Sharing the kinetic energy among the terms of the potential −0.25/√r + 2 ln r + r^(3/2)

In the continuum in three dimensions, H = −∇² + V(r) (ħ = 1, mass ½), with V(r) = −0.25/√r + 2 ln r + r^(3/2). Bound the lowest level E for ℓ = 0, ℓ = 4 and ℓ = 6 by splitting H into three one-term problems. Errors, in brackets, are relative to the kinetic energy.

Bounds are rounded outwards (lower ones down, upper ones up), and the scaled levels ε are rounded down. Errors come from the printed numbers.

Give each term a share x of T = −∇². The lowest level of a sum is at least the sum of the lowest levels, which by scaling are 0.25^(4/3) ε/x^(1/3) for −0.25/√r, 2[ε − ½ ln(2/x)] for 2 ln r and x^(3/7) ε for r^(3/2). Each ε is the level for coefficients of unit size. It depends on λ, where the centrifugal term is (λ² − ¼)/r². Validated node counts bound ε from below. The best shares make ⟨T⟩ equal in the pieces' own ground states. Next, λ²/r² can have its own shares y, so that a piece's kinetic part is proportional to x(−d²/dr² − 1/(4r²)) + yλ²/r², and its own λ is λ√(y/x). The best y make the pieces agree on ⟨1/r²⟩ too. Moments are uncertified, as is a piece's slack, which is its energy in the true state minus its lowest level. Errors are measured from the middle of the true level's interval.

For ℓ = 0, λ = 0.5, and the true level has 2.463486 < E < 2.463487, ⟨T⟩ ≈ 1.88 and ⟨1/r²⟩ ≈ 2.86. With ε = −0.438042, 1.04433 and 2.70809, equal shares give −0.099 + 0.297 + 1.691, or E ≥ 1.88 (31%), and ⟨T⟩ ≈ 0.0995, 3.00 and 2.17. Shares 0.0368, 0.5322 and 0.431 give −0.2074 + 0.7648 + 1.8880, or E ≥ 2.445 (0.98%), with ⟨T⟩ ≈ 1.88, 1.88 and 1.88, and ⟨1/r²⟩ ≈ 3.33, 3.06 and 2.60. With both kinds of share:
term | x | y | own λ | ε | level | ⟨1/r²⟩ | share of slack
−0.25/√r | 0.029 | 0.0488 | 0.64861 | −0.403323 | −0.20675 | 2.87 | 9%
2 ln r | 0.491 | 0.6002 | 0.55281 | 1.08638 | 0.76830 | 2.87 | 43%
r^(3/2) | 0.48 | 0.351 | 0.42757 | 2.59148 | 1.89207 | 2.87 | 48%
This sums to E ≥ 2.4536 (0.53%), so y removes 47% of the error. The radial function exp(−½(r/b)²) has ⟨H⟩ ≈ 1.5/b² − 0.255691/√b + 0.03649 + 2 ln b + 1.27846b^(3/2). At b = 0.894 that is 1.8768 − 0.2704 − 0.1876 + 1.0807, so E ≤ 2.500 (1.9%). The radial function exp(−½(r/b)^1.6) has ⟨H⟩ ≈ 0.9779656/b² − 0.233323/√b + 0.42355 + 2 ln b + 1.776981b^(3/2). At b = 0.721 that is 1.881278 − 0.274783 − 0.230682 + 1.087892, so E ≤ 2.46371 (0.012%).

For ℓ = 4, λ = 4.5, and the true level has 10.236870 < E < 10.236871, ⟨T⟩ ≈ 4.25 and ⟨1/r²⟩ ≈ 0.175. With ε = −0.159171, 2.49711 and 8.45069, equal shares give −0.036 + 3.202 + 5.277, or E ≥ 8.44 (42%), and ⟨T⟩ ≈ 0.0362, 3.00 and 6.79. Shares 0.00933, 0.235 and 0.75567 give −0.11908 + 2.85290 + 7.49461, or E ≥ 10.2284 (0.20%), with ⟨T⟩ ≈ 4.25, 4.26 and 4.25, and ⟨1/r²⟩ ≈ 0.185, 0.181 and 0.174. With both kinds of share:
term | x | y | own λ | ε | level | ⟨1/r²⟩
−0.25/√r | 0.0049 | 0.0102 | 6.4925 | −0.127826 | −0.118524 | 0.175
2 ln r | 0.16 | 0.25 | 5.6250 | 2.69255 | 2.859371 | 0.175
r^(3/2) | 0.8351 | 0.7398 | 4.2355 | 8.09711 | 7.495306 | 0.176
This sums to E ≥ 10.23615 (0.017%), so y removes 91% of the error. The radial function r⁴ exp(−½(r/b)^1.8) has ⟨H⟩ ≈ 4.016287/b² − 0.155862/√b + 1.91785 + 2 ln b + 4.469484b^(3/2). At b = 0.972 that is 4.251011 − 0.158091 + 1.861051 + 4.283086, so E ≤ 10.23706 (0.0045%).

For ℓ = 6, λ = 6.5, and the true level has 13.2524960 < E < 13.2524961, ⟨T⟩ ≈ 5.36 and ⟨1/r²⟩ ≈ 0.111. With ε = −0.127737, 2.82191 and 11.0528, equal shares give −0.029 + 3.852 + 6.902, or E ≥ 10.72 (47%), and ⟨T⟩ ≈ 0.0290, 3.00 and 8.87. Shares 0.00666, 0.187 and 0.80634 give −0.106925 + 3.274026 + 10.078797, or E ≥ 13.2458 (0.12%), with ⟨T⟩ ≈ 5.35, 5.35 and 5.36, and ⟨1/r²⟩ ≈ 0.116, 0.114 and 0.111. With both kinds of share:
term | x | y | own λ | ε | level | ⟨1/r²⟩
−0.25/√r | 0.0033 | 0.00709 | 9.5275 | −0.100847 | −0.106679 | 0.112
2 ln r | 0.12 | 0.196 | 8.3071 | 3.04555 | 3.277689 | 0.111
r^(3/2) | 0.8767 | 0.79691 | 6.1972 | 10.6659 | 10.081034 | 0.111
This sums to E ≥ 13.25204 (0.0085%), so y removes 93% of the error. The radial function r⁶ exp(−½(r/b)^1.8) has ⟨H⟩ ≈ 5.3022176/b² − 0.14180826/√b + 2.2878503 + 2 ln b + 5.80469226b^(3/2). At b = 0.995 that is 5.3556401 − 0.1421641 + 2.2778252 + 5.7612115, so E ≤ 13.252513 (0.00032%).